Building the Kantorovich potential of three electrons on 12 sites of a triangular lattice

A finite lattice model has three electrons, at most two per site. Along two unit vectors at 60°, the sites are A (1,0), B (2,0), C (1,1), D (2,1), E (3,1), F (0,2), G (1,2), H (2,2), J (0,3), K (1,3), L (0,4), M (1,4):

  A B
   C D E
  F G H
   J K
    L M

The gate-screened pair energy 120(1/r − 1/√(r² + 4)) is rounded to w = 66, 24, 18, 9, 7, 5, 4, 3 at squared distances r² = 1, 3, 4, 7, 9, 12, 13, 16. A pair on one site has w = 100. The mean occupations are ρ = A 0.1, B 0.1, C 0.1, D 0.1, E 0.1, F 0.3, G 0.2, H 0.2, J 0.4, K 0.3, L 0.6, M 0.5. A plan is a mixture of configurations (lists of occupied sites) with these means, and V is the least mean repulsion of any plan. No quantum state with these occupations has less.

The pair energies are
    A   B   C   D   E   F   G   H   J   K   L   M
A 100  66  66  24   9  24  18   9   9   7   4   3
B     100  66  66  24  18  24  18   9   9   5   4
C         100  66  18  66  66  24  24  18   9   7
D             100  66  24  66  66  18  24   9   9
E                 100   9  24  66   9  18   7   9
F                     100  66  18  66  24  18   9
G                         100  66  66  66  24  18
H                             100  24  66  18  24
J                                 100  66  66  24
K                                     100  66  66
L                                         100  66
M                                             100

Given any potential u on the sites, call a configuration's repulsion minus its sum of u its net energy. If c is the lowest of the 352 net energies, averaging gives V ≥ c + Σ u_i ρ_i. Start from the Hartree potential Σ_j w_ij ρ_j, rounded: u = A 49, B 57, C 93, D 90, E 60, F 110, G 142, H 109, J 156, K 170, L 156, M 133. The lowest are DJM, FKL, with c = 51 − 90 − 156 − 133 = −328, so V ≥ −328 + 391.6 = 63.6.

If every lowest configuration has at most k electrons in a set S, but ρ(S) > k, raising u on S by δ gains δ(ρ(S) − k), until a fuller configuration ties. Each step scans many sets for an S with a large gain. It lists the configurations that are lowest, then one that ties with them soonest and its present net energy.
1. S = ABE has ρ = 0.3 but gets none from DJM, FKL. BJM has 1 there, at 37 − 57 − 156 − 133 = −309, so δ = 19. Now u = (68, 76, 93, 90, 79, 110, 142, 109, 156, 170, 156, 133), c = −328, V ≥ 69.3.
2. S = ABCDEFGHLM has ρ = 2.3 but gets 2 from BJM, DJM, FKL. GLM has 3 there, at 108 − 142 − 156 − 133 = −323, so δ = 5. Now u = (73, 81, 98, 95, 84, 115, 147, 114, 156, 170, 161, 138), c = −338, V ≥ 70.8.
3. S = AH has ρ = 0.3 but gets none from BJM, DJM, FKL, GLM. FHL has 1 there, at 54 − 115 − 114 − 161 = −336, so δ = 2. Now u = (75, 81, 98, 95, 84, 115, 147, 116, 156, 170, 161, 138), c = −338, V ≥ 71.4.
4. S = ACE has ρ = 0.3 but gets none from BJM, DJM, FHL, FKL, GLM, HJM. AGL has 1 there, at 46 − 75 − 147 − 161 = −337, so δ = 1. Now u = (76, 81, 99, 95, 85, 115, 147, 116, 156, 170, 161, 138), c = −338, V ≥ 71.7.
5. S = ABCDEHKLM has ρ = 2.1 but gets 2 from AGL, BJM, CJM, DJM, EGL, FHL, FKL, GLM, HJM. CKL has 3 there, at 93 − 99 − 170 − 161 = −337, so δ = 1. Now u = (77, 82, 100, 96, 86, 115, 147, 117, 156, 171, 162, 139), c = −340, V ≥ 71.8.

No set is short now, yet the lowest configurations still can't be mixed into ρ. Maximizing over all potentials at once, a linear program, gives u = (81, 82, 100, 96, 87, 115, 143, 117, 142, 171, 152, 143), c = −330 and V ≥ 71.9. Its lowest configurations do yield a plan, which attains that bound:
probability | configuration | repulsion | sum of u
0.2 | FKL | 24 + 18 + 66 = 108 | 438
0.1 | AGL | 18 + 4 + 24 = 46 | 376
0.1 | BJM | 9 + 4 + 24 = 37 | 367
0.1 | CKL | 18 + 9 + 66 = 93 | 423
0.1 | DJM | 18 + 9 + 24 = 51 | 381
0.1 | EJM | 9 + 9 + 24 = 42 | 372
0.1 | FHL | 18 + 18 + 18 = 54 | 384
0.1 | GLM | 24 + 18 + 66 = 108 | 438
0.1 | HJM | 24 + 24 + 24 = 72 | 402
Hence V = 0.2·108 + 0.1·46 + 0.1·37 + 0.1·93 + 0.1·51 + 0.1·42 + 0.1·54 + 0.1·108 + 0.1·72 = 71.9, which is 124.19 below the mean field, ½Σ_ij w_ij ρ_i ρ_j = 196.09. Relative to that 124.19, the gap was 6.7% initially, 2.1% after step 1, 0.40% after step 3, 0.16% after step 4 and 0.081% after step 5.